The low levels of LiH₃⁵⁺ as an evenly spaced chain

Nuclei 1–4, of charges 1, 1, 3, 1, are fixed on the z axis at 0, 1, 2 and 3. An electron in ℝ³, at distances r₁, …, r₄ from them, has H = −½Δ − 1/r₁ − 1/r₂ − 3/r₃ − 1/r₄ in atomic units. Which levels lie below −2.10125, and in what order?

Bounds are rounded outwards (lower ones down, upper ones up). Gaps come from the printed bounds, as does the estimate's percentage error, which is rounded down.

The point group is C∞v, and no two sites are equivalent. Sectors with axial angular momentum 0, 1, 2 are σ, π, δ; π is 2-fold. The second level of σ is called 2σ. One s orbital on each of the 4 sites spans 4×σ, and the 12 p orbitals span 4×σ and 4×π.

Charge 3 alone has shells at −9/2, −9/8 and −1/2, and the others add −2.50 at its site. First-order perturbation theory within each shell is uncertified, and its states needn't resemble the true ones. Matched to each sector's levels by rank, it puts 1σ near −6.980, 2σ near −3.350, 1π near −2.753, 3σ near −2.641 and 4σ near −1.622.

By Birman–Schwinger, the levels below −(2.05)²/2 are as many as the eigenvalues above 2.05 of Σ ZᵢPᵢₙ/n, where Zᵢ is site i's charge and Pᵢₙ projects on its shell n of Sturmians (hydrogen orbitals with exponent 2.05) in the inner product of −½Δ + 2.10125. Past shell N, replacing 1/n by 0 can only lower that count, and by 1/(N+1) only raise it. The larger count is finite once 6/(N+1) < 2.05, from N = 2 on. Interval arithmetic gives these numbers of levels in each sector, and of states in all:
N | σ | π | others | states | time
2 | 2–9 | 0–3 | 0 | 2–15 | 20 ms
3 | 3–5 | 1 | 0 | 5–7 | 20 ms
4 | 3–4 | 1 | 0 | 5–6 | 30 ms
6 | 4 | 1 | 0 | 6 | 40 ms
Once angular momentum 3 has no level, the centrifugal term empties all higher ones. So exactly 6 states, not counting spin, lie below −2.10125.

Moving the exponent from 2.05 until a count changes encloses each level E.
level | N=4 (0.1 s) | N=8 (0.2 s) | N=20 (3.0 s) | functions | last gap/(−E)
1σ | [−7.3, −6.5] | [−7.06, −6.91] | [−7.013, −6.997] | 840 | 0.2%
2σ | [−3.96, −3.59] | [−3.885, −3.854] | [−3.8761, −3.8737] | 840 | 0.06%
3σ | [−3.28, −2.61] | [−3.087, −2.991] | [−3.0556, −3.0474] | 840 | 0.3%
4σ | [−2.45, −1.89] | [−2.277, −2.204] | [−2.2523, −2.2462] | 840 | 0.3%
1π | [−2.97, −2.76] | [−2.930, −2.915] | [−2.92615, −2.92571] | 760 | 0.02%
Of 4 pairs of levels in different sectors, these columns order 3, 4 and 4. N = 20 proves 1σ < 2σ < 3σ < 1π < 4σ.

The first excitation, to 2σ, costs between 3.12 and 3.14. The first-order estimate wrongly puts 1π below 3σ. The estimate −1.622 for 4σ is at least 27% too high.

With all lengths times 2, N = 20 gives 1σ in [−5.771, −5.720], 2σ in [−2.7228, −2.7188], 3σ in [−2.461, −2.447], 1π in [−2.2389, −2.2368] and 4σ in [−1.954, −1.941]. So these levels have the same order at both sizes.